Slicing a valley into transverse oscillators

(a) A particle in two dimensions has H = −∇² + V with V = x⁴/2 + 4x²y² (ħ²/2m = 1). E₀ is its lowest energy. Bound E₀ from below by solving for y at fixed x, and from above by a trial state.
(b) As in (a), with V = x⁴ + 4x²y².

Bounds are rounded outwards (lower ones down, upper ones up). Gaps and percentages come from the rounded numbers as printed.

(a) At fixed x the y oscillator has energy at least 2|x|. So E₀ is at least the lowest level of a particle on the line, for which now V = x⁴/2 + 2x on x > 0, reflected evenly. Its ground state is even, so work on x > 0. For real W(x), integrating ‖ψ′ + Wψ‖² by parts gives H = A†A + U, with A = d/dx + W and U = V + W′ − W² (W(0) = 0 leaves no boundary term). As A†A ≥ 0, E₀ ≥ inf U, and a number lies under U if the difference can be written with no negative term.

With W = ax, U = x⁴/2 − a²x² + 2x + a, and inf U is largest near a = 1.54. For W = 3x/2,
  W′ = 3/2 and W² = 9x²/4
  U = x⁴/2 − 9x²/4 + 2x + 3/2
  U − 3/2 = x⁴/2 − 9x²/4 + 2x = (1/2)x²(x − 1)² + x(x − 11/8)² + 7x/64 ≥ 0
so E₀ ≥ 3/2 = 1.5.

With W = bx² + ax, U = (1/2 − b²)x⁴ − 2abx³ − a²x² + (2b + 2)x + a, and inf U is largest near a = 1.67 and b = −0.346. For W = 5x/3 − x²/3,
  W′ = 5/3 − 2x/3 and W² = x⁴/9 − 10x³/9 + 25x²/9
  U = 7x⁴/18 + 10x³/9 − 25x²/9 + 4x/3 + 5/3
  U − 5/3 = 7x⁴/18 + 10x³/9 − 25x²/9 + 4x/3 = x(x − 1)²(7x/18 + 5/24) + (121/72)x(x − 9/11)² ≥ 0
so E₀ ≥ 5/3 > 1.66.

Upper bound, in the plane. Under ψ², let x and y be independent Gaussians with variances α and β, and means 0. The Gaussian has ⟨H⟩ = 1/(4α) + 1/(4β) + 3α²/2 + 4αβ, and α = 1/3 and β = 1/2 give E₀ ≤ 3/4 + 1/2 + 1/6 + 2/3 = 25/12 < 2.09.

So 1.66 ≤ E₀ ≤ 2.09, a gap of 22% of the zero-point energy. Numerically (uncertified) E₀ ≈ 1.978. On the same scale the lower bounds 1.50 and 1.66 miss it by 24% and 16%, and the upper by 5.7%. The problem on the line has its level near 1.836, so slicing causes 45% of the best lower bound's miss.

(b) At fixed x the y oscillator has energy at least 2|x|. So E₀ is at least the lowest level of a particle on the line, for which now V = x⁴ + 2x on x > 0, reflected evenly.

With W = ax, U = x⁴ − a²x² + 2x + a, and inf U is largest near a = 1.73. For W = 17x/10,
  W′ = 17/10 and W² = 289x²/100
  U = x⁴ − 289x²/100 + 2x + 17/10
  U − 17/10 = x⁴ − 289x²/100 + 2x = x(x − 1)²(x + 2) + 11x²/100 ≥ 0
so E₀ ≥ 17/10 = 1.7.

Upper bound, in the plane. The Gaussian has ⟨H⟩ = 1/(4α) + 1/(4β) + 3α² + 4αβ, and α = 1/4 and β = 1/2 give E₀ ≤ 1 + 1/2 + 3/16 + 1/2 = 35/16 < 2.19.

So 1.70 ≤ E₀ ≤ 2.19, a gap of 23% of the zero-point energy. Numerically (uncertified) E₀ ≈ 2.109. On the same scale the lower bound misses it by 19%, and the upper by 3.8%. The problem on the line has its level near 1.970, so slicing causes 34% of the best lower bound's miss.